Ising model on the ABC-stacked triangular lattice, with J₁, J₂, W₁, W₂ and h

The infinite ABC-stacked triangular lattice consists of the integer points (x, y, z) with x − y ≡ z mod 3, with metric R² = x² + xy + y² + 4z². Each site has a spin σ = ±1, and H = Σ J σᵢσⱼ + Σ W σᵢσⱼσₖ − Σ h σᵢ, counting each pair once, with couplings labelled by symmetry class. W₁ acts on every image of the equilateral triangle (2,−1,0), (0,0,0), (1,1,0) (2 per site). W₂ acts on every image of the triangle (0,0,0), (1,1,0), (1,0,1) (6 per site).

class | R² | example | pairs per site
1 | 3 | (0,0,0) to (1,1,0) | 3
2 | 5 | (0,0,0) to (1,0,1) | 3

Bound the ground-state energy per site, E₀, for (J₁, J₂, W₁, W₂, h) = (3, 2, 1, 1, 8), (4, −1, −1, 1, 1) and (−3, 1, 1, 1, 10).

With spatial averages M = ⟨σ⟩, C = ⟨σᵢσⱼ⟩ and T = ⟨σᵢσⱼσₖ⟩, the energy per site is E = 3J₁C₁ + 3J₂C₂ + 2W₁T₁ + 6W₂T₂ − hM. An inequality that holds in every state of a small cluster can be averaged over all the cluster's symmetry images. That makes it a linear constraint on these moments in any configuration, periodic or not. Below, a, b, c, … are the values on a cluster's sites, in order, and brackets give the classes of their pairs. Each step adds a constraint that the last optimum violates, and minimizes E again. The steps were picked from a wider search, with the final certificate known.

For (3, 2, 1, 1, 8), E = −8M + 9C₁ + 6C₂ + 2T₁ + 6T₂. Term by term, E ≥ −31 at the moments (M, C₁, C₂, T₁, T₂) = (1, −1, −1, −1, −1).
On the pair a (0,0,0), b (1,0,1) [in class 2], L₁ = ⟨(1−a)(1−b)⟩ = 1 − 2M + C₂ ≥ 0. It was −2 at the last optimum; now linear programming gives E ≥ −23 at (0, −1, −1, −1, −1).
On the equilateral triangle a (2,−1,0), b (0,0,0), c (1,1,0) [all pairs in class 1], ⟨(a+b+c)²⟩ = 3 + 6C₁ ≥ 1, as the sum is odd, so L₂ = 1 + 3C₁ ≥ 0. It was −2; now E ≥ −17 at (0, −1/3, −1, −1, −1).
On (0,0,0), (1,1,0), (1,0,1) [ab in class 1; ac, bc in 2], (a+b+c)² ≥ 1 gives L₃ = 1 + C₁ + 2C₂ ≥ 0. It was −4/3; now E ≥ −47/3 at (1/3, −1/3, −1/3, −1, −1).
On the tetrahedron a (2,−1,0), b (0,0,0), c (1,1,0), d (1,0,1), add these lines, whose means follow the arrows:
  a + b + c → 3M
  ab + ac + bc → 3C₁
  2(ad + bd + cd) → 6C₂
  3abc → 3T₁
  2(abd + acd + bcd) → 6T₂
Over 2⁴ states the least sum is −3, so L₄ = 1 + M + C₁ + 2C₂ + T₁ + 2T₂ ≥ 0. It was −8/3; now E ≥ −203/15 at (13/15, −1/3, 11/15, −1, −1).
On (0,0,0), (1,1,0) [in class 1], L₅ = ⟨(1−a)(1−b)⟩ = 1 − 2M + C₁ ≥ 0. It was −16/15; now E ≥ −29/3 at (1/3, −1/3, −1/3, 1, −2/3).
On (2,−1,0), (0,0,0), (1,1,0) [all pairs in class 1; abc in T₁], L₆ = ⟨(1−a)(1−b)(1−c)⟩ = 1 − 3M + 3C₁ − T₁ ≥ 0. It was −2; now E ≥ −41/5 at (3/5, 1/5, 1/5, −1/5, −1).
On (0,0,0), (1,1,0), (1,0,1) [ab in class 1; abc in T₂], ⟨(1−a)(1+b)(1−c) + (1+a)(1−b)(1−c)⟩ = 2 − 2M − 2C₁ + 2T₂, so L₇ = 1 − M − C₁ + T₂ ≥ 0. It was −4/5; now E ≥ −8 at (1/2, 0, 0, −1/2, −1/2).
The certificate is E + 8 = (1/4)L₁ + (23/8)L₄ + (15/4)L₅ + (7/8)L₆ + (1/4)L₇, in which no term is negative. From above, a search of periodic cells suggests σ = −1 only at (0,0,0), with periods (2,0,−1), (2,−2,1), (0,2,1) (4-site cell). Per cell 6 of 12 and 6 of 12 pairs are antiparallel, which matches the optimum, so E₀ = −8.
Relative to the ordering energy (a uniformly random configuration’s energy minus this one’s), 8, the gap went 288%, 188%, 113%, 96%, 69%, 21%, 2.5%, 0, and dropping one constraint reopens it to 2.5% (L₁), 96% (L₄), 13% (L₅), 21% (L₆) or 2.5% (L₇). For general couplings the multipliers are (18J₂ + h − 6J₁ − 6W₁ − 18W₂)/8 on L₁, (6J₁ + 6J₂ + 6W₁ + 18W₂ − h)/16 on L₄, (6J₁ − 18J₂ + 30W₁ − 6W₂ + 3h)/8 on L₅, (6J₁ + 6J₂ − 26W₁ + 18W₂ − h)/16 on L₆ and (30W₂ + h − 6J₁ − 6J₂ − 6W₁)/8 on L₇. Varying h alone, the proof holds for 6 ≤ h ≤ 22. Below 6 the structure is beaten by σ = −1 only where y ≡ 0 mod 3 (3-site cell), with moments (1/3, −1/3, 1/9, −1, −1/9).

For (4, −1, −1, 1, 1), E = −M + 12C₁ − 3C₂ − 2T₁ + 6T₂. With L₁ to L₇, E ≥ −44/3 at (−1/3, −1/3, 1, 1, −1).
On the sites of L₃, (a+b−c)² ≥ 1 gives L₈ = 1 + C₁ − 2C₂ ≥ 0. It was −4/3; now E ≥ −38/3 at (−1/3, −1/3, 1/3, 1, −1).
On (0,0,0), (1,1,0), (1,0,1) [ab in 1; ac, bc in 2; abc in T₂], L₉ = ⟨(1−a)(1−b)(1+c)⟩ = 1 − M + C₁ − 2C₂ + T₂ ≥ 0. It was −2/3; now E ≥ −98/9 at (−7/9, −1/3, 1/3, 1, −7/9).
On the sites of L₉, L₁₀ = ⟨(1+a)(1+b)(1+c)⟩ = 1 + 3M + C₁ + 2C₂ + T₂ ≥ 0. It was −16/9; now E ≥ −26/3 at (−1/3, −1/3, 1/3, 1, −1/3).
On the tetrahedron a (2,−1,0), b (0,0,0), c (1,1,0), d (1,0,1) [ab, ac, bc in class 1; abd, acd, bcd in T₂], ⟨(1−a)(1−b)(1−c)(1+d) + (1+a)(1+b)(1+c)(1+d)⟩ = 2 + 2M + 6C₁ + 6T₂, so L₁₁ = 1 + M + 3C₁ + 3T₂ ≥ 0. It was −4/3; now E ≥ −6 at (−1/3, −1/3, 1/3, 1, 1/9).
On the sites of L₄, add:
  −(a + b + c) → −3M
  ab + ac + bc → 3C₁
  −2(ad + bd + cd) → −6C₂
  −3abc → −3T₁
  2(abd + acd + bcd) → 6T₂
Over 2⁴ states the least sum is −3, so L₁₂ = 1 − M + C₁ − 2C₂ − T₁ + 2T₂ ≥ 0. It was −4/9; now E ≥ −16/3 at (−1/3, −1/3, 1/9, 1, 1/9).
The certificate is E + 16/3 = (7/3)L₂ + (1/6)L₆ + L₁₁ + (3/2)L₁₂ + (1/3)(1 − T₁). Take σ = +1 only where y ≡ 0 mod 3 (3-site cell). Per cell 6 of 9 and 4 of 9 pairs are antiparallel, which matches the optimum, so E₀ = −16/3.
Relative to the ordering energy, 16/3, the gap went 175%, 138%, 104%, 63%, 13%, 0, and dropping one constraint reopens it to 16% (L₂), 5.0% (L₆), 15% (L₁₁) or 13% (L₁₂). As T₂ = 1/9 − (4/9)L₂ + (1/9)L₆ + (1/3)L₁₁ − (1/9)(1 − T₁), any configuration within ε of E₀ has 1/9 − (1/3)ε ≤ T₂ ≤ 1/9 + (2/3)ε.

For (−3, 1, 1, 1, 10), E = −10M − 9C₁ + 3C₂ + 2T₁ + 6T₂. With L₁ to L₁₂, E ≥ −96/7 at (1/7, 1, −5/7, −1, 1/7).
On (2,−1,0), (0,0,0), (1,1,0), add:
  −(a + b + c) → −3M
  −(ab + ac + bc) → −3C₁
  3abc → 3T₁
Over 2³ states the least sum is −3, so L₁₃ = 1 − M − C₁ + T₁ ≥ 0. It was −8/7; now E ≥ −12 at (0, 1, −1, 0, 0).
The certificate is E + 12 = L₁ + 6L₇ + 2L₁₃ + (1 − C₁) + 2(1 + C₂). Take σ = −1 only where z ≡ 0 mod 2 (2-site cell). Per cell 0 of 6 and 6 of 6 pairs are antiparallel, which matches the optimum, so E₀ = −12.
Relative to the ordering energy, 12, the gap went 14%, 0, and dropping one constraint reopens it to 17% (L₁), 56% (L₇) or 14% (L₁₃). For general couplings the multipliers are (h − 2W₁ − 6W₂)/2 on L₁, 6W₂ on L₇, 2W₁ on L₁₃, −3J₁ − 2W₁ − 6W₂ on (1 − C₁) and (6J₂ + 2W₁ + 6W₂ − h)/2 on (1 + C₂). Varying h alone, the proof holds for 8 ≤ h ≤ 14. Above 14 the structure is beaten by σ = +1 everywhere, with moments (1, 1, 1, 1, 1).

The searches whose results were kept took 1 s.